The one-dimensional soft-Coulomb model of H₄

Four electrons on a continuous line repel by w(r) = 1/√(r² + 1), in atomic units. Fixed nuclei of charges 1, 1, 1 and 1 at x = −3.5, −2, 0.5 and 3.5 attract each with v(x) = −1/√((x + 3.5)² + 1) − 1/√((x + 2)² + 1) − 1/√((x − 0.5)² + 1) − 1/√((x − 3.5)² + 1). E is the lowest singlet, and E′ the lowest triplet. Nuclear repulsion is not included.

Bounds, including those on v, orbital energies and Onsager's cost, are rounded outwards (lower ones down, upper ones up). Gaps and the percentage recovered come from the printed numbers.

Cutting the line at ±15 with Neumann conditions can only lower E, and v ≥ −0.282 outside. With one, two, three or four electrons out there, their repulsion dropped and the rest bounded as below, the energy is at least −4.137 − 0.282 = −4.419, −3.227 − 2 × 0.282 = −3.791, −1.876 − 3 × 0.282 = −2.722 or −4 × 0.282 = −1.128. So a lower bound for |x| < 15 holds on the whole line, up to −4.419.

At the nuclei, v(−3.5) = −1 − 1/√3.25 − 1/√17 − 1/√50 = −1.939, v(−2) = −1/√3.25 − 1 − 1/√7.25 − 1/√31.25 = −2.105, v(0.5) = −1/√17 − 1/√7.25 − 1 − 1/√10 = −1.930 and v(3.5) = −1/√50 − 1/√31.25 − 1/√10 − 1 = −1.637. Inside the cuts, orbitals 1 to 6 have energies of at least −1.876, −1.605, −1.344, −1.115, −0.815, −0.626. Dropping w gives E ≥ −2 × 1.876 − 2 × 1.605 = −6.962.

Onsager: w is positive definite, so the four electrons with countercharges 0.9, 0.8, 0.9 and 0.9 at −3.5, −2, 0.5 and 3.5 have energy ≥ 0, self-terms included. In place of their repulsion, v becomes −0.1/√((x + 3.5)² + 1) − 0.2/√((x + 2)² + 1) − 0.1/√((x − 0.5)² + 1) − 0.1/√((x − 3.5)² + 1), at a cost of ½(4 + 0.9² + 0.8² + 0.9² + 0.9²)w(0) + 0.72w(1.5) + 0.72w(2.5) + 0.81w(3) + 0.81w(4) + 0.72w(5.5) + 0.81w(7) ≤ 4.898. The new levels inside the cuts give E ≥ −2 × 0.216 − 2 × 0.114 − 4.898 = −5.558, recovering 60% of w's effect (about 2.33).

A preliminary trial state gives E ≤ −4.62. Bazley's inequality w ≥ P[P(w + c)⁻¹P]⁻¹P − c holds for any projection P and shift c > 0. If P keeps the orbital products with energy under the cutoff −4.62 + 6c, all others stay at or above −4.62, and a finite matrix gives the bound. Projected singly, the pairs in the orbitals (1,1,2,2), even or odd under exchange, would trade means for harmonic means:
pair | number | ⟨w⟩ | 1/⟨1/(w + 0.05)⟩ − 0.05
(1,1) even | 1 | 0.642 | 0.545
(1,2) odd | 3 | 0.460 − 0.117 ≈ 0.343 | 0.300
(1,2) even | 1 | 0.460 + 0.117 ≈ 0.577 | 0.453
(2,2) even | 1 | 0.513 | 0.374
First order is about −6.962 + 0.642 + 3 × 0.343 + 0.577 + 0.513 ≈ −4.201. The cutoff −4.32 keeps 281 singlets and gives −4.642. The best trial state's main configurations in the first eight orbitals have these uncertified weights.
orbitals | energy | in that matrix's lowest state | in the best trial state
(1,1,2,2) | −2 × 1.876 − 2 × 1.605 = −6.962 | 0.3631 | 0.3589
(1,1,2,3) | −2 × 1.876 − 1.605 − 1.344 = −6.701 | 0.2996 | 0.2983
(1,1,2,4) | −2 × 1.876 − 1.605 − 1.115 = −6.472 | 0.1557 | 0.1559
(1,2,2,3) | −1.876 − 2 × 1.605 − 1.344 = −6.430 | 0.0725 | 0.0706
(1,2,3,4) | −1.876 − 1.605 − 1.344 − 1.115 = −5.940 | 0.0191 | 0.0195
(1,2,3,3) | −1.876 − 1.605 − 2 × 1.344 = −6.169 | 0.0133 | 0.0140
(1,1,2,6) | −2 × 1.876 − 1.605 − 0.626 = −5.983 | 0.0133 | 0.0136
all others | – | 0.0634 | 0.0692

Rayleigh–Ritz with walls at ±15 gives upper bounds, and gaps are relative to w's effect, 2.33.
c | cutoff | Neumann states | lower | upper | gap | time
0.05 | −4.32 | 281 | −4.6418 | −4.6320 | 0.42% | 0.23 s
0.2 | −3.42 | 951 | −4.6370 | −4.6335 | 0.15% | 0.87 s
So −4.6370 ≤ E ≤ −4.6335. The trial state has ⟨Σw⟩ ≈ 2.01 and largest natural occupations 1.956, 1.788, 0.209, 0.037, with 1.02, 0.95, 0.96 and 1.07 electrons nearest to x = −3.5, −2, 0.5 and 3.5.

The same method encloses the other state.
state | bound without w (inside the cuts) | main orbitals and weight | lower | upper | minus E
lowest triplet | −6.701 | (1,1,2,3), 60% | −4.5589 | −4.5551 | [0.0746, 0.0819]

Moving the four nuclei gives:
spacings | nuclear repulsion | that plus E | E′ − E
0.5, 1.5, 2 | 2.8608 | [−2.6584, −2.6528] | [0.1789, 0.1927]
1, 2, 2.5 | 2.2378 | [−2.8039, −2.7978] | [0.1227, 0.1380]
1.5, 2.5, 3 | 1.80516 | [−2.8319, −2.8283] | [0.0746, 0.0819]
2, 3, 3.5 | 1.5032 | [−2.8076, −2.8027] | [0.0347, 0.0483]
3, 4, 4.5 | 1.1206 | [−2.7294, −2.7263] | [0.0068, 0.0134]
So along this path the total has a local minimum between (1, 2, 2.5) and (2, 3, 3.5).